Is there a complete gap above band 8 of a tetragonal lattice with space group P4₂/mbc?

An atom in the infinite continuum has H = −∇² + V with

V = −4 (cos 2x cos z − cos 2y cos z) + 2 (sin 2x sin y − sin x sin 2y).

The coordinates are the phases bᵢ·r of the cell's reciprocal basis, so ∇² = ∂x² + ∂y² + 0.75∂z², with energies in units of ħ²b₁²/2m. Reciprocal vectors G = (h, j, l) have integer entries, and |G|² = h² + j² + 0.75l². Bound Δ = min E₉(k) − max E₈(k), over the whole Brillouin zone of the primitive cell.

Bounds are rounded outwards (lower ones down, upper ones up), and squared distances are rounded up. Percentages and bounds on Δ come from the printed numbers, unless marked “before rounding” or “by slope”.

Term by term V ≥ −(4×2 + 2×2) = −12, and subdividing the cell proves V ≥ v = −8.5. Treated as separate oscillators (uncertified), the wells give Δ ≈ 3.4.

well at (in units of π) | per primitive cell | V | curvatures κ | quanta √(2κ) | lowest level
(0.92, 0.48, 0) | 8 | −8.50 | 5.63, 13.8, 21.2 | 3.36, 5.25, 6.51 | −0.94

Symmetry and time reversal leave 1/16 of the zone, a polyhedron with corners Γ = (0, 0, 0), Z = (0, 0, 1/2), X = (1/2, 0, 0), R = (1/2, 0, 1/2), M = (1/2, 1/2, 0) and A = (1/2, 1/2, 1/2), where |k|² ≤ 11/16. Plane waves up to a cutoff give upper bounds. On the rest H(k) ≥ d(G) = (|G| − |k|max)² − 8.5. If every d exceeds 0.4, subtracting Σ V|G⟩⟨G|V/(d − 0.4) over them (Schur) gives a lower matrix, whose levels below 0.4 are lower bounds at every k. Where a coarse search puts the edges, the two matrices give:

G² up to | waves | least d | E₈ at Z | E₉ at Γ
3 | 29 | (√4 − 0.829)² − 8.5 ≈ −7.1 | ≤ 0.19, no lower bound | ≤ 0.76, no lower bound
5.75 | 81 | (√6.75 − 0.829)² − 8.5 ≈ −5.4 | ≤ −1.04, no lower bound | ≤ 0.36, no lower bound
9.75 | 147 | (√10 − 0.829)² − 8.5 ≈ −3.1 | ≤ −1.20, no lower bound | ≤ −0.26, no lower bound
14.75 | 277 | (√15.75 − 0.829)² − 8.5 ≈ 1.4 | [−2.33, −1.71] | [−1.11, −0.29]
20 | 455 | (√20.75 − 0.829)² − 8.5 ≈ 5.4 | [−1.815, −1.763] | [−0.362, −0.333]

With 455 waves, the symmetry points and corners show that Δ ≤ −0.33 + 1.8 = 1.47:

k | levels for V = 0 | lower bands, roughly | E₈ | E₉
Γ | 0, 3/4 (×2), 1 (×4), 7/4 (×8) | −2.1, −2.0, −1.9, −1.9, −1.9, −1.9, −1.8 | [−1.80, −1.75] | [−0.37, −0.33]
Z | 3/16 (×2), 19/16 (×8) | −2.1, −2.1, −1.9, −1.9, −1.9, −1.9, −1.8 | [−1.82, −1.76] | [0.01, 0.06]
X | 1/4 (×2), 1 (×4), 5/4 (×4) | −2.0, −2.0, −1.9, −1.9, −1.9, −1.9, −1.8 | [−1.86, −1.79] | [−0.21, −0.16]
R | 7/16 (×4), 23/16 (×8) | −2.0, −2.0, −2.0, −2.0, −1.8, −1.8, −1.8 | [−1.89, −1.82] | [0.11, 0.17]
M | 1/2 (×4), 5/4 (×8) | −2.0, −2.0, −2.0, −1.9, −1.9, −1.9, −1.8 | [−1.91, −1.84] | [−0.10, −0.04]
A | 11/16 (×8), 35/16 (×8) | −1.9, −1.9, −1.9, −1.9, −1.9, −1.9, −1.9 | [−1.96, −1.88] | [0.18, 0.26]

In between, use that H(k) − |k|² is affine in k. Cut the domain into eight cells and freeze the eight lowest states of each centre. Their top Ritz value is at least E₈ and convex in k, so the corners prove E₈ ≤ −1.59:

corners (worst 6 cells) | top Ritz value there
Γ, X, R, (1/4, 1/4, 1/4) | −1.59, −1.72, −1.70, −1.73
Γ, Z, R, (1/4, 1/4, 1/4) | −1.61, −1.68, −1.68, −1.73
(1/4, 1/4, 1/4), X, M, A | −1.74, −1.63, −1.76, −1.76
Γ, X, (1/4, 1/4, 0), (1/4, 1/4, 1/4) | −1.64, −1.70, −1.75, −1.73
(1/4, 1/4, 1/4), X, R, A | −1.74, −1.65, −1.74, −1.73
(1/4, 1/4, 1/4), Z, R, (1/4, 1/4, 1/2) | −1.74, −1.65, −1.73, −1.78

For E₉, cut the domain afresh, and in each cell add to the lower matrix a large multiple of the projector on the centre's eight lowest states. That has rank eight, so the least eigenvalue μ is still at most E₉. For any point c, μ − |k − c|² is concave in k, so its least value at the corners bounds the whole cell. With rounded entries this gives E₉ ≥ −0.42:

corners (worst 6 cells) | μ there | c | squared distance to c | least difference
Γ, X, M, A | −0.38, −0.23, −0.12, 0.05 | (0.12, 0.12, 0.02) | 0.03, 0.16, 0.29, 0.47 | −0.42
Γ, (0, 0, 1/4), (1/4, 0, 1/4), (1/4, 1/4, 1/4) | −0.41, −0.27, −0.23, −0.19 | Γ | 0, 0.05, 0.11, 0.18 | −0.41
Γ, X, (1/4, 0, 1/4), (1/4, 1/4, 1/4) | −0.38, −0.23, −0.24, −0.20 | (0.1, 0, 0) | 0.01, 0.16, 0.07, 0.14 | −0.39
(1/4, 1/4, 1/4), X, R, A | −0.19, −0.30, 0.08, 0.15 | (0.45, 0.05, 0.05) | 0.11, 0.01, 0.16, 0.36 | −0.31
(1/4, 0, 1/4), X, R, (1/4, 1/4, 1/4) | −0.22, −0.27, 0.05, −0.19 | (0.43, 0.06, 0.07) | 0.07, 0.02, 0.15, 0.10 | −0.29
(0, 0, 1/4), Z, (1/4, 0, 1/4), (1/4, 1/4, 1/4) | −0.27, −0.01, −0.23, −0.19 | (0.04, 0.04, 0.25) | 0.01, 0.06, 0.05, 0.09 | −0.28

Conversely, E₈ ≥ −1.80 at Γ and E₉ ≤ −0.333 there too, so Δ ≤ 1.467. The slack is the distance to that, as a share of its size. Now bisect the worst cell repeatedly, each half keeping its parent's bound if that is better. Here the corner values and distances aren't rounded. For comparison, the last column uses only that √(E + 8.5) has slope at most 1 in k, with at least as many cells.

cells | max E₈ ≤ | min E₉ ≥ | Δ ≥ | slack | time | Δ ≥, by slope
3 + 3 | −1.47 | −0.50 | 0.97 | 34% | 0.5 s | −3.50
8 + 8 | −1.59 | −0.41 | 1.18 | 20% | 1.7 s | −2.33
40 + 40 | −1.72 | −0.37 | 1.35 | 8.0% | 9.9 s | −0.79

So 1.35 ≤ Δ ≤ 1.467, and the gap is complete. Before rounding, the cutoff's uncertainty in the two levels behind the upper bound makes up 72% of this interval. The cells that could still hold the edges are too spread out to locate them. The oscillator estimate is about 2.3 to 2.5 times the gap.

The same proof at other depths gives:

V scaled by | max E₈ | min E₉ | Δ
0.25 | [1.43, 1.44] | [1.02, 1.06] | [−0.42, −0.37]
0.5 | [0.49, 0.52] | [0.48, 0.51] | [−0.04, 0.02]
0.75 | [−0.59, −0.56] | [0.14, 0.15] | [0.70, 0.74]
1 | [−1.80, −1.72] | [−0.37, −0.333] | [1.35, 1.467]

The gap opens between 0.25 and 0.75 times this depth.